Two proposed lower bounds for BH⁵⁺ at R = 0.66

In atomic units and in the continuum, h = −∇²/2 − 5/r₁ − 1/r₂, with the centres fixed 0.66 apart. E is its lowest level.
Test these claims.
(a) Each centre binds the electron by at most its own 1s energy, so E ≥ −25/2 − 1/2.
(b) By Teller's theorem the total energy, with the repulsion 5/0.66, is at least that of the separated parts, so E ≥ −25/2 − 5/0.66.

Final and intermediate bounds are rounded outwards (lower ones down, upper ones up) unless marked otherwise, with their coefficients and those of P rounded in the safe direction. The gap comes from the printed bounds.

1. A bound that holds. Put ξ = (r₁ + r₂)/0.66, η = (r₂ − r₁)/0.66, x = (1 − η)/2 and ψ = (ξ + c)^σ·e^(βη − pξ)P(x), with σ = 3.96/(2p) − 1. Then hψ/ψ + 2p²/0.66² = (GP/P − f)/(2r₁r₂), where y = 1/(ξ + c),
f = σ[2pc + σ + 1 − 2(p(c² − 1) + cσ)y + (σ − 1)(c² − 1)y²] and GP = x(1 − x)(4(p² − β²)P + 4βP′ − P″) + (1 − 2x)((2β − 2.64)P − P′).
By Barta's inequality, P > 0 and GP ≥ P·max f prove that h is at least −2p²/R², with R the distance between the centres. P comes from the power series, and a polynomial is nonnegative on [0, 1] if its coefficients' running sums are.
At p = 1.77, σ = 3.96/3.54 − 1 ≈ 0.11864, and c = 0.97 gives f ≤ 0.541 − 0.002y + 0.007y² ≤ 0.542 for 0 < y ≤ 1/1.97.
With β = 1.2, P = 1 − 0.8x + 0.6x² has GP − 0.542P = 0.018 + 0.0372x + 0.15792x² + 4.00824x³ − 4.06296x⁴, with running sums 0.018, 0.0552, 0.21312, 4.22136, 0.1584.
So E ≥ −2·1.77²/0.66² = −3481/242 ≥ −14.385.

2. A trial state. Take e^(−1.7ξ)Y with Y = 1 + 1.5η + 1.5η² + 0.8η³. The volume element is (ξ² − η²)dξ dη. So for charges Z₁ and Z₂ and a decay rate w in ξ, ⟨h⟩ = 2⟨w²(ξ² − 1) + (1 − η²)Y′²/Y² − R(Z₁ + Z₂)ξ − R(Z₁ − Z₂)η⟩/(R²⟨ξ² − η²⟩), with separate averages over ξ and η. The weight e^(−3.4ξ) on ξ > 1 gives ⟨ξ⟩ = 22/17 and ⟨ξ²⟩ = 509/289. Also
Y² = 1 + 3η + 5.25η² + 6.1η³ + 4.65η⁴ + 2.4η⁵ + 0.64η⁶ and (1 − η²)Y′² = 2.25 + 9η + 13.95η² + 5.4η³ − 10.44η⁴ − 14.4η⁵ − 5.76η⁶.
The weight Y² has mean 132/35 on |η| < 1, and gives ⟨η⟩ = 299/440, ⟨η²⟩ = 3337/5940 and ⟨(1 − η²)Y′²/Y²⟩ = 2327/2200. So
⟨h⟩ ≈ 2(1.7²·0.76125 + 1.05773 − 3.96·1.29412 − 2.64·0.679545)/(0.66²(1.76125 − 0.561785)), and ⟨h⟩ ≤ −14.013.

3. The claims.
(a) comes to −13, and is false: the trial state lies at least 1.013 below it. Each 1s energy uses the whole kinetic energy, and h has it only once.
(b) comes to −20.075 (rounded up). That's true, as E ≥ −14.385, but the argument fails. Teller's theorem is about the Thomas–Fermi functional, not the Schrödinger equation.

Result: −14.385 ≤ E ≤ −14.013. The gap is 2.7% of the trial state's total binding, 14.013.